Error bounds on the spatial extent of oxazole

Oxazole, C₃H₃NO, is the planar ring O–CH–N–CH–CH, numbered 1 to 5 in that order. The ring atoms lie on a circle in the yz plane, with z pointing from its centre to O1 and numbers increasing from +z towards +y, and outside bonds are radial. It has O1–C2 = 1.35, C2–N3 = 1.30, N3–C4 = 1.37, C4–C5 = 1.38, C5–O1 = 1.34 and C–H = 1.09 Å. Ĥ is the Coulomb Hamiltonian of 6 π electrons (30 more are frozen) in 5 orbitals: π₁² π₂² π₃² of Hartree–Fock (RHF) in cc-pVDZ, and the 2 virtual π combinations closest to the STO-3G space. Its rounded integrals define a finite-basis problem, not the continuum one. Energies are in mEh, with totals counted from E(RHF) = −244.641 Eh. The Fock levels are π₁ −662 (57% on O1), π₂ −447 (46% on N3), π₃ −337 (40% on C5), π₄ 235 (37% on C2) and π₅ 328 (39% on C4). Percentages are uncertified weights of orbitals on atoms and, below, of vectors in excitations i → a of the RHF determinant (only the largest are listed).

ψ is the lowest of 50 ¹A′ states (in Cs), and A is the spatial extent, Σr² over the 6 active electrons, about the centre of nuclear charge (in a₀²). Operators are projected on these states. Enclose ⟨A⟩ in ψ from the means E, a and standard deviations σ, Δ of Ĥ, A in trial states φ: the normalized Møller–Plesset wavefunctions through a given order. A sharp floor under the second level may be used. Bounds are rounded outwards. Widths are taken from the printed bounds; other table entries, intermediate steps and diagnostics use unrounded values.

As an exception, ratios quoted in the text come from the printed numbers. Bounds on sin θ and the margin after ± are rounded up, and the worst-case cos θ down.

The one-electron matrix of A has the rounded eigenvalues 6.229, 7.168, 7.336, 7.759, 8.732. Filling the unrounded ones from either end with 3 pairs gives A₋ = 41.46 ≤ A ≤ A₊ = 47.66. Shell by shell, RHF gives 2×6.519 (π₁) + 2×7.407 (π₂) + 2×8.698 (π₃) ≈ 45.25. The determinant's Δ² = 2×0.356² (π₁ → π₄) + 2×0.269² (π₂ → π₅) + 2×0.192² (π₂ → π₄) + 2×0.159² (π₃ → π₄) + 2×0.0849² (π₁ → π₅) + … ≈ 0.733², and its σ² = 212² is 19% π₂ π₃ → π₄ π₅, 14% π₃² → π₄² and 14% π₃² → π₅². The second ¹A′ level (30% π₃ → π₅), rounded down, is β = 271. A verified Cholesky factorization of Ĥ − β plus a rank-one term proves that only ψ lies below it (this step needs the whole matrix, and is not timed below).

Write ψ = φ cos θ + χ sin θ, with χ ⊥ φ. Any admixture of levels above β adds to the spread of φ's energy, so (Temple, Eckart) tan θ ≤ σ/(β − E), which for order 1 is 87.11/(271 + 43.1): at worst, sin θ = 0.2673 and cos θ = 0.9636. If B ⪰ 0 has mean b in φ, Cauchy–Schwarz gives ⟨B⟩ ≥ ⟨ψ|B|φ⟩²/b ≥ (b cos θ − Δ sin θ)²/b for a positive bracket (Weinhold). Here a = 45.214 and Δ = 0.7559. For B = A − 41.46 the bracket is 3.754×0.9636 − 0.7559×0.2673 = 3.415, so ⟨A⟩ ≥ 41.46 + 3.415²/3.754 ≈ 44.56. For B = 47.66 − A the bracket is 2.446×0.9636 − 0.7559×0.2673 = 2.155, so ⟨A⟩ ≤ 47.66 − 2.155²/2.446 ≈ 45.77. Without Δ, the bound a ± (A₊ − A₋) sin θ = 45.214 ± 1.66 is 2.7 times as wide.

The same steps for each trial state, with the milliseconds taken to find it, give:
φ | dimension | ms | E | σ | a | Δ | sin θ ≤ | lower | upper
RHF | 1 | <0.1 | 0.0 | 212 | 45.248 | 0.733 | 0.617 | 43.15 | 46.80
order 1 | 28 | <0.1 | −43.1 | 87.1 | 45.214 | 0.756 | 0.268 | 44.56 | 45.77
order 2 | 50 | 0.1 | −50.7 | 41.3 | 45.190 | 0.799 | 0.128 | 44.93 | 45.43
order 3 | 50 | 0.1 | −52.4 | 20.4 | 45.173 | 0.822 | 0.0631 | 45.05 | 45.29
order 4 | 50 | 0.2 | −52.8 | 10.2 | 45.162 | 0.833 | 0.0314 | 45.10 | 45.22
order 6 | 50 | 0.2 | −52.9 | 2.40 | 45.154 | 0.840 | 0.00741 | 45.141 | 45.167
order 8 | 50 | 0.3 | −52.9 | 0.503 | 45.1515 | 0.841 | 0.00156 | 45.1488 | 45.1542

The RHF value, 45.24762, is first excluded by order 4, and order 8 proves that correlation in this space lowers ⟨A⟩ by 0.0934 to 0.0989 a₀². The width at order 8 is 5.6% of 0.0965, the distance from RHF's 45.2476 to the uncertified true 45.1511.

Diagonalization (uncertified) gives E₀ = −52.91 and ⟨A⟩ = 45.15107, and locates the slack. For some of the trial states, the table compares the bound on sin θ that an exact E₀ would allow with the true value, and then shows what the error χ is made of and how much it changes ⟨A⟩:
φ | E − E₀ | Eckart's √((E − E₀)/(β − E₀)) | true sin θ | χ | unsigned cosine of χ and (A − a)φ | linear term, sin 2θ ⟨χ, Aφ⟩ | ⟨A⟩ − a
order 1 | 9.8 | 0.18 | 0.12 | 88% doubles | 0.23 | −0.039 | −0.063
order 2 | 2.2 | 0.083 | 0.056 | 79% doubles | 0.37 | −0.033 | −0.039
order 3 | 0.51 | 0.040 | 0.027 | 71% doubles | 0.45 | −0.020 | −0.022
order 4 | 0.12 | 0.020 | 0.013 | 64% doubles | 0.50 | −0.011 | −0.011
order 6 | 0.0062 | 0.0044 | 0.0030 | 54% doubles | 0.52 | −0.0026 | −0.0026

At order 2, the bound on sin θ is 2.3 times the truth: it allows for an error only 324 above E₀, while the root-mean-square excitation is 742.

With order 8's sin θ ≤ 0.00156, other observables are bounded too:
observable | range | RHF | a | Δ | lower | upper
kinetic energy, ½Σp² over the 6 active electrons (in Eh) | [7.81, 14.26] | 9.0183 | 9.1545 | 1.11 | 9.1511 | 9.1580
dipole moment μ_z, Σqz over all charges q, about the centre of nuclear charge (in D) | [−13.7, 18.3] | 1.016 | 0.885 | 4.63 | 0.870 | 0.900